Moment hierarchy for a compass-type model on the triangular lattice, K = −1

Spins 1/2 with Pauli matrices σ = (X, Y, Z) sit on the infinite triangular lattice. Its 2D cell has three sites (A1 to A3), and A3(0,−1) is A3 shifted by (0,−1) cells. Each cell's nine bonds are equivalent, with K = −1: x-bonds A1–A2, A1–A3(0,−1), A2–A3(0,−1); y-bonds A1–A2(−1,0), A1–A3(−1,0), A2–A3; z-bonds A1–A2(−1,1), A1–A3, A2–A3(1,−1).
H = Σ K σᵞᵢσᵞⱼ counts each bond once. Here γ is the bond's own axis. Bound the ground-state energy per site, e.

Bounds are rounded outwards (lower ones down, upper ones up), and a tiny safety margin can shift even round values. Gaps and percentages come from the printed numbers.

Let k be the mean of ⟨σᵞσᵞ⟩ over the bonds. Then e = −3k. A symmetry that permutes the bonds' axes permutes X, Y and Z with them, by a rotation that includes time reversal if the permutation is odd. Squares give a first bound. Products are symmetrized, so that anticommuting strings cancel, and a string outside H is bounded by ±1.
Call A1 site 0 and A2, A3(0,−1), A2(−1,0), A3(−1,0), A3, A2(−1,1) sites 1 to 6, with T₁ = X₀X₁+X₀X₂+Y₀Y₃+Y₀Y₄+Z₀Z₅+Z₀Z₆. For V = −3 + T₁,
  0 ≤ V² = 9 − 6T₁ + T₁².
On average T₁ = 6k and T₁² = 6 + 6k, so −30k ≥ −15.
Multiplying by 0.1 gives e ≥ −1.5000.

Any state bounds e from above. These repeat a unit along the given cell vectors, perhaps with commuting or disjoint gates on top, so that interval arithmetic can evaluate them on the infinite lattice.
optimized unit | repeated by | e ≤
three unentangled spins | (1,0) (0,1) | −1 + 10⁻⁶
three spins with 9 commuting gates exp(−iθSᶻSᶻ), one a bond, in local axes | (1,0) (0,1) | −1.2835
one 12-site cluster | (2,0) (0,2) | −1.2480
one 12-site cluster joined by two 4-site gates | (2,0) (0,2) | −1.3131

The matrix ⟨P†Q⟩ over any list of operators is positive semidefinite in every state. A ground state averaged over symmetries keeps its energy, so entries can be equated under translations and 18 point operations, and many vanish or coincide by spin symmetries and time reversal. Optimizing over the remaining entries, or moments, is a semidefinite program, whose dual certificate is verified in interval arithmetic. The list is centred on A1, with 1 included, and reach is the sum of an operator's sites' distances from the centre, in bonds. For example, with A1, A2, A2(−1,0), A3 as sites 0 to 3, the matrix's real part includes
P \ Q | X₀ | X₁ | iY₀Z₃ | iZ₀Y₂
X₀ | 1 | k | −k | k
X₁ | k | 1 | 0 | 0
iY₀Z₃ | −k | 0 | 1 | 0
iZ₀Y₂ | k | 0 | 0 | 1

rung | operators added (how many) | moments | e ≥ | relative gap to −1.3131 | seconds
1 | X, Y, Z to reach 1 (21); H's own bond strings to reach 1 (6) | 1 | −1.5001 | 14% | <0.1
2 | X, Y, Z to reach 8 (651); H's own bond strings to reach 9 (210) | 201 | −1.5001 | 14% | 0.8
3 | other Pauli strings on bonds to reach 16 (4800) | 221 | −1.5001 | 14% | 0.9
4 | products of spins two steps apart to reach 15 (9477) | 304 | −1.5001 | 14% | 1
5 | three-spin products to reach 3 (1053) | 445 | −1.4145 | 7.7% | 3
6 | H's own bond strings to reach 12 (342); three-spin products to reach 6 (4131) | 2343 | −1.4126 | 7.6% | 25
Three-spin products live on connected triples.

Starting from rung 5's −1.4145, each group of operators is either dropped or extended by one shell, and the extensions' gains were used to choose rung 6:
operators | e ≥ if dropped | next reach (how many) | moments | e ≥ if extended
X, Y, Z | −1.4148 | not run | – | –
H's own bond strings | −1.4189 | 10 (240) | 475 | −1.4143
other Pauli strings on bonds | −1.4157 | not run | – | –
products of spins two steps apart | −1.4157 | not run | – | –
three-spin products | −1.5001 | 4 (1863) | 1088 | −1.4135
Dropping three-spin products costs most, 0.0856 or 84% of that rung's gap. Of the extensions that were run, that of three-spin products gains most, 0.001 or 0.99% of that rung's gap.

Rung 6 raises the −1.5000 worked out above to −1.4126, with a separate certificate that isn't printed. So −1.4126 ≤ e ≤ −1.3131, which is 0.3131 to 0.4126 below the unentangled state's −1. Diagonalizing 12 sites with periods (2,−2) (1,1) gives an uncertified −1.3603.